The saturation field of a spin-(½, 3/2) Heisenberg strip with two sites, one triangle and one square per cell

Each cell n ∈ ℤ has spins aₙ and bₙ of lengths ½ and 3/2 (ħ = 1), and

H = H₀ − h Sᶻ_total, with H₀ = Σₙ [aₙ·bₙ − 0.5 (aₙ·aₙ₊₁ + bₙ·bₙ₊₁) + aₙ·aₙ₊₂].

Bracket h_sat, the least h at which the polarized state is a ground state.

Bounds and percentage ranges are rounded outwards (lower ends down, upper ends up), but values after ≈ are rounded to the nearest. Excesses come from the printed numbers.

The polarized state has ⟨H₀⟩ = 3/4 − 0.5 × 1/4 + 1/4 − 0.5 × 9/4 = −0.25 per cell. A magnon (one spin lowered by a step) of momentum k costs an eigenvalue of h + T, where the Hermitian matrix T has

T_aa = −2 − 0.5 cos k + cos 2k, T_bb = 1 − 1.5 cos k, T_ab = 0.5√3.

With u = cos k, det(h + T) = h² + 2u²h − 2uh − 2h − 3u³ + 2.75u² + 4u − 3.75. This is h(h − 2) at k = 0 and h² + 2h − 2 at k = π. Over all k, the largest root in h occurs at k ≈ 0.454π. Below it a magnon lowers the energy, so h_sat ≥ h₁ ≈ 3.21794.

For each spin let ν = s − Sᶻ and β = S⁺/√(2s). Then, summing the quadratic form over sites, H = const + β†(h + T)β + V, with

V = Σₙ [ν(aₙ)ν(bₙ) − 0.5 [ν(aₙ)ν(aₙ₊₁) + ν(bₙ)ν(bₙ₊₁)] + ν(aₙ)ν(aₙ₊₂) + (h + 1) ν(bₙ)(ν(bₙ) − 1)/3].

Magnons attract through ν(aₙ)ν(aₙ₊₁) and ν(bₙ)ν(bₙ₊₁), so h₁ might not suffice.

N magnons that change H₀ by E prove h_sat ≥ −E/N. A site named twice is lowered twice. On Bloch sums of the magnon pairs a₁a₂, a₁a₄, a₁a₆ and b₁a₂ with momentum π, H₀ changes by [[−5.5, 1, 0, 0.5√3], [1, −4, 1, 0], [0, 1, −4, 0], [0.5√3, 0, 0, −1]], with lowest level at most −6.2120, so h_sat ≥ 3.1060, not yet above h₁. Each row below limits the span from the first magnon to the last, in sites ordered a₁, b₁, a₂, …, which cramps the larger N.

N | greatest span | states | momentum | mean span | h_sat ≥ | above h₁?
2 | 48 | 97 | π | 5.3 | 3.2547 | yes
3 | 24 | 601 | 0.56π | 14.5 | 3.1842 | no
4 | 12 | 668 | 0 | 10.0 | 2.8459 | no
5 | 8 | 496 | 0 | 7.9 | 2.0573 | no
6 | 6 | 269 | π | 5.7 | 1.1943 | no

The two magnons favour a₁a₂ (51%), a₁a₄ (23%) and a₁a₆ (10%), with the rest spread over other configurations.

From above, H is the sum of the translates of

K = (1/2) (a₁·b₁ + a₂·b₂) − (1/4) (a₁·a₂ + a₂·a₃) + a₁·a₃ − (1/2) b₁·b₂ − h[(1/3) (aᶻ₁ + aᶻ₂ + aᶻ₃) + (1/2) (bᶻ₁ + bᶻ₂)],

whose polarized state lies below all its states with 1, 2, 3 and 4 magnons beyond h ≈ 4.333, 3.450, 1.998 and 1.388 respectively (no larger number needs more than the highest of these), so h_sat ≤ 4.333. Longer runs of sites, and added terms that cancel between translates, give these upper bounds:

best cluster tried of each length | equal shares | best terms added | excess over 3.2547 | time
a₁…a₃ | 4.333 | 3.416 | 5.0% | 0.09 s
a₁…b₃ | 4.278 | 3.412 | 4.8% | 0.4 s
a₁…a₄ | 3.772 | 3.412 | 4.8% | 2 s

So 3.2547 ≤ h_sat ≤ 3.412, which exceeds h₁ by 1.1 to 6.1%. The lower bound comes from the row with N = 2 and greatest span 48, and the upper from the row a₁…b₃, by separate certificates that are not printed.

With coupling g on aₙ·aₙ₊₁ + bₙ·bₙ₊₁, and 2, 3 and 4 magnons kept within spans of only 32, 16 and 10 sites, which can understate or hide their binding:

g | h₁ | reached at | from 2 to 4 magnons | best upper bound on a₁…b₃
−0.25 | 3.4626 | k ≈ 0.477π | 3.4715 (N = 2) | 3.5660
−0.75 | 2.9948 | k ≈ 0.432π | 3.0599 (N = 2) | 3.2648
−1 | 2.7917 | k ≈ 0.410π | 2.8817 (N = 2) | 3.1230
−1.5 | 2.4420 | k ≈ 0.364π | 2.5562 (N = 2) | 2.8491
−2 | 2.1669 | k ≈ 0.310π | 2.2556 (N = 2) | 2.5828